Barta bounds for the odd (0,2) level of charges 2 and 1 in a plane at R = 4

An electron in ℝ² has H = −½Δ − 2/r_A − 1/r_B in atomic units, with A and B fixed 4 apart. With ξ = (r_A+r_B)/4 and η = (r_B−r_A)/4, the odd (0,2) state is y f(ξ)g(η), y being the coordinate across the axis, where f has no node and g has 2 nodes. We enclose its energy E without any integral.

Bounds are rounded outwards (lower ones down, upper ones up). Gaps come from the printed bounds.

For E = −(1/8)p², 2r_Ar_B(H−E) acts on fg as the sum of
X = −(ξ²−1)∂² − 3ξ∂ + p²(ξ²−1) − 12ξ and Y = −(1−η²)∂² + 3η∂ + p²(1−η²) − 4η.
X's lowest eigenvalue α and Y's third β grow with p and cancel at this level, so α + β ≥ 0 at some p proves E ≥ −(1/8)p². Barta's inequality, applied between the nodes, keeps them within the ranges of Xf/f and Yg/g for trial functions with the right numbers of nodes. These ratios have poles unless Xf and Yg vanish at the nodes.

From below, take p = 1.856, t = (ξ−1)/(ξ+1) in [0,1), and f = (ξ+1)^(1.733) e^(−1.856ξ)h(t). Then Xf/f has the term (3.712×3.233 − 12)ξ ≥ 0.000896, and the rest is −9.0324 − 3.8698t − [t(1−t)²h″ + (1.5 − 5.958t − 2.966t²)h′]/h. Put h = exp(∫v dt) with v = 0.527. That makes the rest
−9.8229 − 1.0077t + 2.1185t² − 0.2777t³,
whose turning and end values are −9.8229 at t = 0, −9.9467 at 0.25 and −8.9897 at 1. Adding the ξ term's 0.000896, α ≥ −9.946.
Put g = (η+0.338)(η−0.667)exp(∫v dη) with v = ℓ + (η+0.338)(η−0.667)(−0.051 − 0.011η), where ℓ ≈ 0.5520 + 0.3828η has the least degree that makes Yg vanish at −0.338 and 0.667. Then Yg/g = 3.4447 − 4η − 3.4447η² − (1−η²)(0.7196 + 0.3583η + 0.0752η² − 0.0505η³ − 0.0066η⁴ + 0.0010η⁵ + 0.0001η⁶) + 3η(0.5635 + 0.4020η − 0.0474η² − 0.011η³) − (−7.2266 − 2.6567η − 1.6086η² + 0.1968η³ + 0.044η⁴), the last bracket coming from differentiating the factor (η+0.338)(η−0.667). That is
9.9518 − 0.0111η + 0.0143η² + 0.0699η³ + 0.0048η⁴ − 0.0515η⁵ − 0.0067η⁶ + 0.0010η⁷ + 0.0001η⁸,
whose turning and end values are 9.9561 at η = −1, 9.9510 at −0.80, 9.9548 at −0.35, 9.9506 at 0.17, 9.9742 at 0.92 and 9.9726 at 1. So β ≥ 9.950, α + β ≥ 0.004, and E ≥ −(1/8)(1.856)² ≥ −0.4306. Here and below, coefficients are shown rounded, but each step and value uses the exact ones.

From above, take p = 1.8, and f = (ξ+1)^(1.83) e^(−1.8ξ)h(t). Then Xf/f has the term (3.6×3.33 − 12)ξ ≤ −0.012, and the rest is −9.333 − 4.264t − [t(1−t)²h″ + (1.5 − 5.54t − 3.16t²)h′]/h. Put h = exp(∫v dt) with v = 0.49. That makes the rest
−10.068 − 1.789t + 2.029t² − 0.240t³,
whose turning and end values are −10.068 at t = 0, −10.486 at 0.48 and −10.069 at 1. Adding the ξ term's −0.012, α ≤ −10.08.
Put g = (η+0.34)(η−0.66)exp(∫v dη) with v = ℓ + (η+0.34)(η−0.66)(−0.05 − 0.01η), where ℓ ≈ 0.536 + 0.331η has the least degree that makes Yg vanish at −0.34 and 0.66. Then Yg/g = 3.24 − 4η − 3.24η² − (1−η²)(0.648 + 0.288η + 0.041η² − 0.044η³ − 0.005η⁴ + 0.0009η⁵ + 0.0001η⁶) + 3η(0.547 + 0.349η − 0.047η² − 0.01η³) − (−7.353 − 2.548η − 1.395η² + 0.194η³ + 0.04η⁴)
= 9.944 − 0.099η − 0.190η² − 0.002η³ − 0.025η⁴ − 0.045η⁵ − 0.005η⁶ + 0.0009η⁷ + 0.0001η⁸,
whose turning and end values are 9.869 at η = −1, 9.957 at −0.26 and 9.580 at 1. So β ≤ 9.96, α + β ≤ −0.12, and E ≤ −(1/8)(1.8)² ≤ −0.405.

At p = 1.856, α's floor −9.946 becomes −12.91 without the coefficient 0.527. At p = 1.856, β's floor 9.950 becomes 9.22 with the node −0.338 at −0.388, 8.82 with the node −0.338 at −0.288, 7.28 with the node 0.667 at 0.617, 8.25 with the node 0.667 at 0.717, 9.78 without the coefficient −0.051 and 9.935 without the coefficient −0.011. Without (ξ+1)^(1.733), Xf/f would fall like −6.432ξ and give no bound.

Tuning p, the nodes and the polynomials in the two exponents, of the listed degrees in t and η, gives these bounds on E. It starts from a fit to the finite-difference results below. The slack is how far the floors lie under α and β at the true p.
degrees | lower | upper | gap/(−E) | slack under α, β | time
0, 2 | −0.549 | −0.370 | 42% | 3, 0.1 | 70 ms
0, 3 | −0.544 | −0.375 | 39% | 3, 0.01 | 80 ms
1, 4 | −0.431 | −0.416 | 3.5% | 0.03, 0.002 | 0.1 s
1, 5 | −0.431 | −0.416 | 3.5% | 0.03, 7×10⁻⁵ | 0.1 s
2, 6 | −0.42899 | −0.42842 | 0.13% | 0.008, 4×10⁻⁵ | 0.1 s
3, 8 | −0.428616 | −0.428561 | 0.013% | 0.0002, <10⁻⁶ | 0.1 s
4, 10 | −0.4286087 | −0.4286054 | 0.00077% | 5×10⁻⁵, <10⁻⁶ | 0.2 s

Finite differences, uncertified, give E ≈ −0.428606 and α = −β ≈ −9.949, with g vanishing at η ≈ −0.338 and 0.666.